Three proposed lower bounds for three attracting masses, 1, 9 and 9

In the 3D continuum (ħ = 1), three particles with masses 1, 9 and 9 have
H = p₁²/2 + p₂²/18 + p₃²/18 − 1/r₁₂ − 5/r₁₃ − 3/r₂₃.
E is the bottom of the spectrum at zero total momentum, with no exchange symmetry imposed.
Test these claims.
(a) With reduced masses 0.9, 0.9 and 9/2, no pair can lie below its own ground state, so E ≥ −0.45 − 45/4 − 81/4.
(b) The local energy of exp(−0.45r₁₂ − 9r₁₃/4 − 27r₂₃/4) is at least its value for a large triangle, where the 1/r terms vanish and no cosine exceeds 1: E ≥ (−0.45 − 45/4 − 81/4 − 4.05 − 1.35 − 27/4)/4.
(c) The local energy of exp(−0.9r₁₂ − 9r₁₃/2 − 27r₂₃/2) is −31.95 − 4.05·cos θ₁ − 1.35·cos θ₂ − (27/4)·cos θ₃, with θᵢ the angle at i. A triangle's cosines sum to at most 3/2, at 60°, so E ≥ −31.95 − (4.05 + 1.35 + 27/4)/2.

Final and intermediate bounds are rounded outwards (lower ones down, upper ones up) unless marked otherwise, with their coefficients rounded in the safe direction. The gap comes from the printed bounds.

1. A trial state. Any state's mean energy bounds E from above. Put r₁₂ = x + y, r₁₃ = x + z, r₂₃ = y + z, with volume r₁₂r₁₃r₂₃ dx dy dz. For the weight exp(−αx − βy − γz), let Π = αβγ. In units of 1/Π³, the overlap (the integral of 1) is 2(α + β + γ)(αβ + αγ + βγ) − 4Π, and the integral of 1/r₁₂ is 2α²β² + (α + β + γ)Π. By parts, ψ = e^(−F) has ⟨p²⟩ = ⟨∇²F⟩/2. Take ψ = exp(−r₁₂/2 − r₁₃ − 7r₂₃/2).
ψ² has (α, β, γ) = (3, 8, 9), Π = 216 and overlap 2·20·123 − 4·216 = 4056. 1/r₁₂ gives 2·24² + 4320 = 5472, 1/r₁₃ gives 2·27² + 4320 = 5778 and 1/r₂₃ gives 2·72² + 4320 = 14688.
Then p₁² gives (1/2)·5472 + 5778 = 8514, p₂² gives (1/2)·5472 + (7/2)·14688 = 54144 and p₃² gives 5778 + (7/2)·14688 = 57186. The kinetic energy is (1/2)·8514 + (1/18)·54144 + (1/18)·57186 = 10442 and the net attraction is 5472 + 5·5778 + 3·14688 = 78426.
Multiplying the exponents by λ gives ⟨H⟩ ≤ 2.5745λ² − 19.335λ. At λ ≈ 3.755, E ≤ −19.335²/(4·2.5745) ≤ −36.30.

2. A bound that holds. Each of these momenta is conjugate to its pair's separation, and is squared using p₁ + p₂ + p₃ = 0:
k₁₂ = 0.9p₁ − p₂/10, k₁₂² = 0.9p₁² + p₂²/10 − 0.09p₃²
k₁₃ = 0.95p₁ − p₃/20, k₁₃² = 0.95p₁² − 0.0475p₂² + p₃²/20
k₂₃ = 5p₂/8 − 3p₃/8, k₂₃² = −15p₁²/64 + 5p₂²/8 + 3p₃²/8
The kinetic energy is at least 0.0942k₁₂² + 0.463k₁₃² + 0.109k₂₃², term by term:
p₁²: 0.9·0.0942 + 0.95·0.463 − (15/64)·0.109 ≤ 1/2
p₂²: 0.1·0.0942 − 0.0475·0.463 + (5/8)·0.109 ≤ 1/18
p₃²: −0.09·0.0942 + 0.05·0.463 + (3/8)·0.109 ≤ 1/18
As ak² − g/r ≥ −g²/(4a), E ≥ −(1/0.0942 + 25/0.463 + 9/0.109)/4 ≥ −36.80.

3. The claims.
(a) comes to −31.95, and is false: the trial state lies at least 4.35 below it. At zero total momentum the pairs' kinetic energies add up to the total only with the weights (mᵢ + mⱼ)/19, which are 10/19, 10/19 and 18/19.
(b) comes to −11.03 (rounded down), and is false: the trial state lies at least 25.27 below it. Those exponents are half the cusp values, so −1/(2r₁₂) − 5/(2r₁₃) − 3/(2r₂₃) is left over and the local energy has no lower bound.
(c) comes to −38.02 (rounded up). That's true, as E ≥ −36.80, but the argument fails. With unequal weights the equilateral triangle isn't the worst: the cosine terms reach 27/4 + 4.05 − 1.35 = 9.45, not 6.075.

Result: −36.80 ≤ E ≤ −36.30. The gap is 1.4% of the trial state's total binding, 36.30.